Interstitial ordering on the sodalite net, with V₁, V₂ and W

The infinite sodalite net has sites (2,1,0), (1,2,0), (2,0,1), (0,2,1), (1,0,2), (0,1,2), repeated with periods (2,2,2), (2,−2,2) and (−2,2,2), with metric R² = x² + y² + z². Each site has an occupation n = 0 or 1, and H = Σ V nᵢnⱼ + Σ W nᵢnⱼnₖ, counting each pair once, with couplings labelled by symmetry class. The particles model guest atoms in the tetrahedral holes of a bcc metal, ignoring any lower symmetry of the host. W acts on every image of the right triangle (2,−1,0), (2,1,0), (2,0,1) (2 per site).

class | R² | example | pairs per site
1 | 2 | (2,1,0) to (1,2,0) | 2
2 | 4 | (2,−1,0) to (2,1,0) | 1

Bound the least energy per site E₀ at each filling θ from 0 to 1, for (V₁, V₂, W) = (20, 13, −1), (8, 3, −3) and (8, −2, −1).

With spatial averages θ = ⟨n⟩, P = ⟨nᵢnⱼ⟩ and T = ⟨nᵢnⱼnₖ⟩, the energy per site is E = 2V₁P₁ + V₂P₂ + 2WT. An inequality that holds in every state of a small cluster can be averaged over all the cluster's symmetry images. That makes it a linear constraint on these moments in any configuration, periodic or not. Below, a, b, c, … are the values on a cluster's sites, in order, and brackets give the classes of their pairs. Coexisting domains of two structures attain the chord between their points (θ, E). Kanamori's method proves a chord to be E₀ by writing E minus the chord as a sum of nonnegative terms.

For (20, 13, −1), E = 40P₁ + 13P₂ − 2T. A search of periodic cells suggests these structures, with moments (θ, P₁, P₂, T):
I: the empty lattice; (0, 0, 0, 0); E = 0
II: particles only at (3,2,0), (2,0,1), (0,1,2), with periods (4,0,0), (0,4,0), (0,0,4) (12-site cell); (1/4, 0, 0, 0); E = 0
III: particles only at (1,2,0), (3,2,0), (2,0,1), (0,1,2), (0,3,2), (2,0,3), with periods (4,0,0), (0,4,0), (0,0,4) (12-site cell); (1/2, 0, 1/2, 0); E = 13/2
IV: vacancies only at (2,1,0), (0,2,1), (3,0,2), with periods (4,0,0), (0,4,0), (0,0,4) (12-site cell); (3/4, 1/2, 1/2, 1/4); E = 26
V: the full lattice; (1, 1, 1, 1); E = 51

On the right triangle a (2,−1,0), b (2,1,0), c (2,0,1) [ac, bc in class 1; abc in T], ⟨ac(1−b) + bc(1−a)⟩ = 2P₁ − 2T, so L₁ = P₁ − T ≥ 0.
Chord I–II is exact, as E = 2L₁ + 38P₁ + 13P₂ ≥ 0.
On the square a (2,0,−1), b (2,−1,0), c (2,1,0), d (2,0,1) [ab, ac, bd, cd in class 1; ad, bc in 2], the integer N = a+b+c+d has ⟨N⟩ = 4θ and ⟨N²⟩ = 4θ + 8P₁ + 4P₂, so (N−1)(N−2) ≥ 0 gives L₂ = 1 − 4θ + 4P₁ + 2P₂ ≥ 0.
Chord II–III is exact, as E − (26θ − 13/2) = 2L₁ + (13/2)L₂ + 12P₁ ≥ 0.
On (2,1,0), (1,2,0) [in class 1], L₃ = ⟨(1−a)(1−b)⟩ = 1 − 2θ + P₁ ≥ 0.
On (2,−1,0), (2,1,0), (2,0,1) [ac, bc in 1; ab in 2; abc in T], L₄ = ⟨(1−a)(1−b)(1−c)⟩ = 1 − 3θ + 2P₁ + P₂ − T ≥ 0.
On the sites of L₂, N = a+b+c+d has ⟨N⟩ = 4θ and ⟨N²⟩ = 4θ + 8P₁ + 4P₂, so (N−2)(N−3) ≥ 0 gives L₅ = 3 − 8θ + 4P₁ + 2P₂ ≥ 0.
Chord III–IV is exact, as E − (78θ − 65/2) = 14L₃ + 2L₄ + (11/2)L₅ ≥ 0.
On (2,−1,0), (2,1,0) [in class 2], L₆ = ⟨(1−a)(1−b)⟩ = 1 − 2θ + P₂ ≥ 0.
Chord IV–V is exact, as E − (100θ − 49) = 36L₃ + 2L₄ + 11L₆ ≥ 0.

So at chemical potential μ the ground state has θ = 1/4 for 0 < μ < 26, θ = 1/2 for 26 < μ < 78 and θ = 3/4 for 78 < μ < 100. A linear program at fixed θ also bounds E₀, starting from the range that the one-site moment leaves each term alone (Fréchet's inequalities). The table gives its bound at the θ of II, III and IV as larger clusters are admitted, and the worst gap there, relative to the 13/2 by which III beats a random arrangement with the same θ, which has E = 13.

θ | 1/4 | 1/2 | 3/4 | gap
each term alone (Fréchet) | −1/2 | −1 | 25 | 115%
plus L on ≤ 3 sites | 0 | 13/2 | 26 | 0
plus L on ≤ 4 sites | 0 | 13/2 | 26 | 0

For (8, 3, −3), E = 16P₁ + 3P₂ − 6T. The candidates are:
I: θ = 0, E = 0
II: θ = 1/4, E = 0
III: θ = 1/2, E = 3/2
V: θ = 1, E = 13

Chord I–II is exact, as E = 6L₁ + 10P₁ + 3P₂ ≥ 0.
Chord II–III is exact, as E − (6θ − 3/2) = 6L₁ + (3/2)L₂ + 4P₁ ≥ 0.
Chord III–V is exact, as E − (23θ − 10) = 3L₁ + 7L₃ + 3L₄ ≥ 0.
So θ = 1/4 for 0 < μ < 6 and θ = 1/2 for 6 < μ < 23.

For (8, −2, −1), E = 16P₁ − 2P₂ − 2T. The candidates are:
I: θ = 0, E = 0
III: θ = 1/2, E = −1
V: θ = 1, E = 12

On the sites of L₄, ⟨a(1−b)(1−c) + b(1−a)(1−c)⟩ = 2θ − 2P₁ − 2P₂ + 2T, so L₇ = θ − P₁ − P₂ + T ≥ 0.
Chord I–III is exact, as E + 2θ = 4L₁ + 2L₇ + 14P₁ ≥ 0.
Chord III–V is exact, as E − (26θ − 14) = 4L₁ + 14L₃ + 2L₇ ≥ 0.
So θ = 1/2 for −2 < μ < 26.

The searches whose results were kept took 0.5 s.